A ferromagnet with one antiferromagnetic bond on a graph of six sites and eleven bonds

For spins ½, Dᵢⱼ = 1/4 − Sᵢ·Sⱼ projects a pair on its singlet. Up to which K is the polarized state, of energy 0, a ground state?
  (a) H = 2D₁₂ + D₁₃ + 2D₁₄ + D₂₄ + 3D₂₅ + 2D₃₄ + 2D₃₅ + 3D₃₆ + 3D₄₆ + 3D₅₆ − K·D₄₅
  (b) H = D₁₂ + D₁₃ + D₁₄ + D₂₄ + D₂₅ + D₃₄ + D₃₅ + 3D₃₆ + D₄₅ + 3D₄₆ − K·D₅₆
  (c) H = D₁₂ + D₁₃ + D₁₄ + D₂₅ + D₃₄ + D₃₅ + D₃₆ + D₄₅ + D₄₆ + D₅₆ − K·D₂₄
  (d) H = D₁₂ + D₁₃ + D₁₄ + D₂₄ + D₂₅ + D₃₄ + D₃₅ + D₃₆ + D₄₅ + D₄₆ − K·D₅₆

Bounds are rounded outwards (lower ones down, upper ones up).

(a) By the octopus inequality of Caputo, Liggett and Richthammer, a star of positive couplings obeys Σᵢ JᵢDₖᵢ ≥ Σ JᵢJⱼDᵢⱼ/ΣJ, summed over the pairs of its ends, just as a star of conductances equals a mesh. Remove sites 1, 2, 3 and 6 in turn:
  2D₁₂ + D₁₃ + 2D₁₄ ≥ (2/5)D₂₃ + (4/5)D₂₄ + (2/5)D₃₄, making (9/5)D₂₄ and (12/5)D₃₄
  (2/5)D₂₃ + (9/5)D₂₄ + 3D₂₅ ≥ (9/65)D₃₄ + (3/13)D₃₅ + (27/26)D₄₅, making (33/13)D₃₄ and (29/13)D₃₅
  (33/13)D₃₄ + (29/13)D₃₅ + 3D₃₆ ≥ (957/1313)D₄₅ + (99/101)D₄₆ + (87/101)D₅₆, making (357/202)D₄₅, (402/101)D₄₆ and (390/101)D₅₆
  (402/101)D₄₆ + (390/101)D₅₆ ≥ (4355/2222)D₄₅, making (41/11)D₄₅
So H ≥ (41/11 − K)D₄₅, whatever the number of flipped spins.

One flipped spin with amplitudes cᵢ has 2⟨ψ|Dᵢⱼ|ψ⟩ = (cᵢ − cⱼ)². Take the network's voltages, in reverse order: c₄ = 132, c₅ = 0,
  c₆ = (67c₄ + 65c₅)/132 = 67
  c₃ = (33c₄ + 29c₅ + 39c₆)/101 = 69
  c₂ = (9c₄ + 15c₅ + 2c₃)/26 = 51
  c₁ = (2c₂ + c₃ + 2c₄)/5 = 87
Then 2⟨ψ|H|ψ⟩ = 2·36² + 18² + 2·45² + 81² + 3·51² + 2·63² + 2·69² + 3·2² + 3·65² + 3·67² − 132²K = 64944 − 17424K. The threshold is exactly K = 41/11 ≈ 3.7273.

Subtracting the mean of c leaves this unchanged, and makes the squared norm 36844 − 406²/6 = 28114/3. At K = 4, then, the ground-state energy is at least 41/11 − 4 = −3/11 ≥ −0.2728 and at most (64944 − 69696)/(2·(28114/3)) ≤ −0.2535. Numerically (uncertified) it is −0.255.

(b) Remove sites 1, 2, 3 and 4 in turn:
  D₁₂ + D₁₃ + D₁₄ ≥ (1/3)D₂₃ + (1/3)D₂₄ + (1/3)D₃₄, making (4/3)D₂₄ and (4/3)D₃₄
  (1/3)D₂₃ + (4/3)D₂₄ + D₂₅ ≥ (1/6)D₃₄ + (1/8)D₃₅ + (1/2)D₄₅, making (3/2)D₃₄, (9/8)D₃₅ and (3/2)D₄₅
  (3/2)D₃₄ + (9/8)D₃₅ + 3D₃₆ ≥ (3/10)D₄₅ + (4/5)D₄₆ + (3/5)D₅₆, making (9/5)D₄₅ and (19/5)D₄₆
  (9/5)D₄₅ + (19/5)D₄₆ ≥ (171/140)D₅₆, making (51/28)D₅₆
So H ≥ (51/28 − K)D₅₆.

The voltages are c₅ = 28, c₆ = 0,
  c₄ = (9c₅ + 19c₆)/28 = 9
  c₃ = (4c₄ + 3c₅ + 8c₆)/15 = 8
  c₂ = (4c₄ + 3c₅ + c₃)/8 = 16
  c₁ = (c₂ + c₃ + c₄)/3 = 11
Then 2⟨ψ|H|ψ⟩ = 5² + 3² + 2² + 7² + 12² + 1² + 20² + 3·8² + 19² + 3·9² − 28²K = 1428 − 784K. The threshold is exactly K = 51/28 ≈ 1.8214.

The squared norm becomes 1306 − 72²/6 = 442. At K = 2, then, the ground-state energy is at least 51/28 − 2 = −5/28 ≥ −0.1786 and at most (1428 − 1568)/(2·442) = −35/221 ≤ −0.1583. Numerically it is −0.159.

(c) Remove sites 1, 6, 3 and 5 in turn:
  D₁₂ + D₁₃ + D₁₄ ≥ (1/3)D₂₃ + (1/3)D₂₄ + (1/3)D₃₄, making (4/3)D₃₄
  D₃₆ + D₄₆ + D₅₆ ≥ (1/3)D₃₄ + (1/3)D₃₅ + (1/3)D₄₅, making (5/3)D₃₄, (4/3)D₃₅ and (4/3)D₄₅
  (1/3)D₂₃ + (5/3)D₃₄ + (4/3)D₃₅ ≥ (1/6)D₂₄ + (2/15)D₂₅ + (2/3)D₄₅, making (1/2)D₂₄, (17/15)D₂₅ and 2D₄₅
  (17/15)D₂₅ + 2D₄₅ ≥ (34/47)D₂₄, making (115/94)D₂₄
So H ≥ (115/94 − K)D₂₄.

The voltages are c₂ = 94, c₄ = 0,
  c₅ = (17c₂ + 30c₄)/47 = 34
  c₃ = (5c₄ + 4c₅ + c₂)/10 = 23
  c₆ = (c₃ + c₄ + c₅)/3 = 19
  c₁ = (c₂ + c₃ + c₄)/3 = 39
Then 2⟨ψ|H|ψ⟩ = 55² + 16² + 39² + 60² + 23² + 11² + 4² + 34² + 19² + 15² − 94²K = 10810 − 8836K. The threshold is exactly K = 115/94 ≈ 1.2234.

The squared norm becomes 12403 − 209²/6 = 30737/6. At K = 2, then, the ground-state energy is at least 115/94 − 2 = −73/94 ≥ −0.7766 and at most (10810 − 17672)/(2·(30737/6)) ≤ −0.6697. Numerically it is −0.698.

(d) Remove sites 1, 2, 3 and 4 in turn:
  D₁₂ + D₁₃ + D₁₄ ≥ (1/3)D₂₃ + (1/3)D₂₄ + (1/3)D₃₄, making (4/3)D₂₄ and (4/3)D₃₄
  (1/3)D₂₃ + (4/3)D₂₄ + D₂₅ ≥ (1/6)D₃₄ + (1/8)D₃₅ + (1/2)D₄₅, making (3/2)D₃₄, (9/8)D₃₅ and (3/2)D₄₅
  (3/2)D₃₄ + (9/8)D₃₅ + D₃₆ ≥ (27/58)D₄₅ + (12/29)D₄₆ + (9/29)D₅₆, making (57/29)D₄₅ and (41/29)D₄₆
  (57/29)D₄₅ + (41/29)D₄₆ ≥ (2337/2842)D₅₆, making (111/98)D₅₆
So H ≥ (111/98 − K)D₅₆.

The voltages are c₅ = 98, c₆ = 0,
  c₄ = (57c₅ + 41c₆)/98 = 57
  c₃ = (12c₄ + 9c₅ + 8c₆)/29 = 54
  c₂ = (4c₄ + 3c₅ + c₃)/8 = 72
  c₁ = (c₂ + c₃ + c₄)/3 = 61
Then 2⟨ψ|H|ψ⟩ = 11² + 7² + 4² + 15² + 26² + 3² + 44² + 54² + 41² + 57² − 98²K = 10878 − 9604K. The threshold is exactly K = 111/98 ≈ 1.1327.

The squared norm becomes 24674 − 342²/6 = 5180. At K = 2, then, the ground-state energy is at least 111/98 − 2 = −85/98 ≥ −0.8674 and at most (10878 − 19208)/(2·5180) = −119/148 ≤ −0.8040. Numerically it is −0.826.